Anticommutation bounds for Ising bonds with mixed axes in a field on an elongated hexagonal pyramid

With Pauli matrices X, Y, Z on 13 sites, H is the sum of
XᵢXⱼ on i–j = 7–8, 7–12, 8–9, 9–10, 10–11, 11–12
2ZᵢZⱼ on i–j = 1–13, 2–8, 2–13, 3–13, 4–10, 4–13, 5–13, 6–12, 6–13
YᵢYⱼ on i–j = 1–2, 1–6, 1–7, 2–3, 3–4, 3–9, 4–5, 5–6, 5–11
−Zᵢ on every site
Bound its lowest eigenvalue E₀.

Bounds, including those on the stars' eigenvalues, are rounded outwards (lower ones down, upper ones up). Percentages come from the printed bounds.

The 37 terms alone give E₀ ≥ −28×1 − 9×2 = −46. If strings P anticommute in pairs, (Σ cP)² = Σ c². Split H into such groups, and add up their minima:
  X₇X₈ + Y₁Y₇ − Z₇ ≥ −√3
  X₇X₁₂ + 2Z₆Z₁₂ ≥ −√5
  X₈X₉ + 2Z₂Z₈ ≥ −√5
  X₉X₁₀ + Y₃Y₉ − Z₉ ≥ −√3
  X₁₀X₁₁ + 2Z₄Z₁₀ ≥ −√5
  X₁₁X₁₂ + Y₅Y₁₁ − Z₁₁ ≥ −√3
  2Z₁Z₁₃ + Y₁Y₂ ≥ −√5
  2Z₂Z₁₃ + Y₂Y₃ ≥ −√5
  2Z₃Z₁₃ + Y₃Y₄ ≥ −√5
  2Z₄Z₁₃ + Y₄Y₅ ≥ −√5
  2Z₅Z₁₃ + Y₅Y₆ ≥ −√5
  2Z₆Z₁₃ + Y₁Y₆ ≥ −√5
  the 10 terms left, one by one, ≥ −10
So E₀ ≥ −3×√3 − 9×√5 − 10×1 ≥ −35.321.

Halving some terms between two groups does better:
  0.5X₇X₈ + 0.5Y₁Y₇ − Z₇ ≥ −√1.5
  0.5X₇X₈ − Z₈ ≥ −√1.25
  X₇X₁₂ + 2Z₆Z₁₂ ≥ −√5
  X₈X₉ + 2Z₂Z₈ ≥ −√5
  0.5X₉X₁₀ + 0.5Y₃Y₉ − Z₉ ≥ −√1.5
  0.5X₉X₁₀ − Z₁₀ ≥ −√1.25
  X₁₀X₁₁ + 2Z₄Z₁₀ ≥ −√5
  0.5X₁₁X₁₂ + 0.5Y₅Y₁₁ − Z₁₁ ≥ −√1.5
  0.5X₁₁X₁₂ − Z₁₂ ≥ −√1.25
  2Z₁Z₁₃ + 0.5Y₁Y₇ ≥ −√4.25
  2Z₂Z₁₃ + 0.5Y₁Y₂ ≥ −√4.25
  2Z₃Z₁₃ + Y₂Y₃ ≥ −√5
  2Z₄Z₁₃ + Y₃Y₄ ≥ −√5
  2Z₅Z₁₃ + 0.5Y₅Y₁₁ ≥ −√4.25
  2Z₆Z₁₃ + Y₅Y₆ ≥ −√5
  0.5Y₁Y₂ − Z₂ ≥ −√1.25
  0.5Y₁Y₆ − Z₁ ≥ −√1.25
  0.5Y₁Y₆ − Z₆ ≥ −√1.25
  0.5Y₃Y₉ − Z₃ ≥ −√1.25
  0.5Y₄Y₅ − Z₄ ≥ −√1.25
  0.5Y₄Y₅ − Z₅ ≥ −√1.25
  −Z₁₃ ≥ −1
So E₀ ≥ −3×√1.5 − 9×√1.25 − 6×√5 − 3×√4.25 − 1 ≥ −34.338.

Or split H into stars, each with the field on a site and half of each of its bonds. Their lowest eigenvalues are at least −2.501 for {1,3,5}, −3.163 for {2,4,6}, −1.501 for {7,9,11}, −2.237 for {8,10,12} and −7 for {13}, so E₀ ≥ −35.206.

From above, take a stabilizer state with Z₁ = Z₂ = Z₃ = Z₄ = Z₅ = Z₆ = +1 and X₇X₈ = X₇X₁₂ = X₈X₉ = X₉X₁₀ = X₁₀X₁₁ = Z₁Z₁₃ = −1. Then X₁₁X₁₂ = X₇X₈·X₇X₁₂·X₈X₉·X₉X₁₀·X₁₀X₁₁ = −1, Z₂Z₁₃ = Z₁Z₁₃·Z₁·Z₂ = −1, Z₃Z₁₃ = Z₁Z₁₃·Z₁·Z₃ = −1, Z₄Z₁₃ = Z₁Z₁₃·Z₁·Z₄ = −1, Z₅Z₁₃ = Z₁Z₁₃·Z₁·Z₅ = −1, Z₆Z₁₃ = Z₁Z₁₃·Z₁·Z₆ = −1 and Z₁₃ = Z₁Z₁₃·Z₁ = −1 (frustrated). The other 18 terms average 0, as each anticommutes with one of these (Z₂Z₈ with X₇X₈, Z₄Z₁₀ with X₉X₁₀, Z₆Z₁₂ with X₇X₁₂, Y₁Y₂ with Z₁, Y₁Y₆ with Z₁, Y₁Y₇ with Z₁, Y₂Y₃ with Z₂, Y₃Y₄ with Z₃, …). So E₀ ≤ −6×2 − 12×1 + 1 = −23.

A Lanczos vector on 8192 states certifies E₀ ≤ −25.47669. Relative to that upper bound, the groups are 35% off, the stars 38% and the stabilizer state 9.7%. A moment bound minimizes ⟨H⟩ requiring only ⟨O†O⟩ ≥ 0, for O in the span of 1 and:
  the 39 single Paulis (57 moments after symmetry): E₀ ≥ −33.832, 33% off
  the 37 terms, knowing only which anticommute (Lovász): E₀ ≥ −34.105, 34% off
  the terms, with their true products (118 moments): E₀ ≥ −27.300, 7.2% off
  + all strings on a site or bond (809 moments, 1 s): E₀ ≥ −25.525, 0.19% off
  + products of touching terms (1284 moments, 4 s): E₀ ≥ −25.498, 0.084% off

Uncertified means of each type of term:
term | Lovász | last relaxation | a ground state
XX | −0.460 | −0.648 | −0.644
ZZ | −0.918 | −0.849 | −0.851
YY | −0.343 | −0.175 | −0.169
Z | 0.903 | 0.365 | 0.367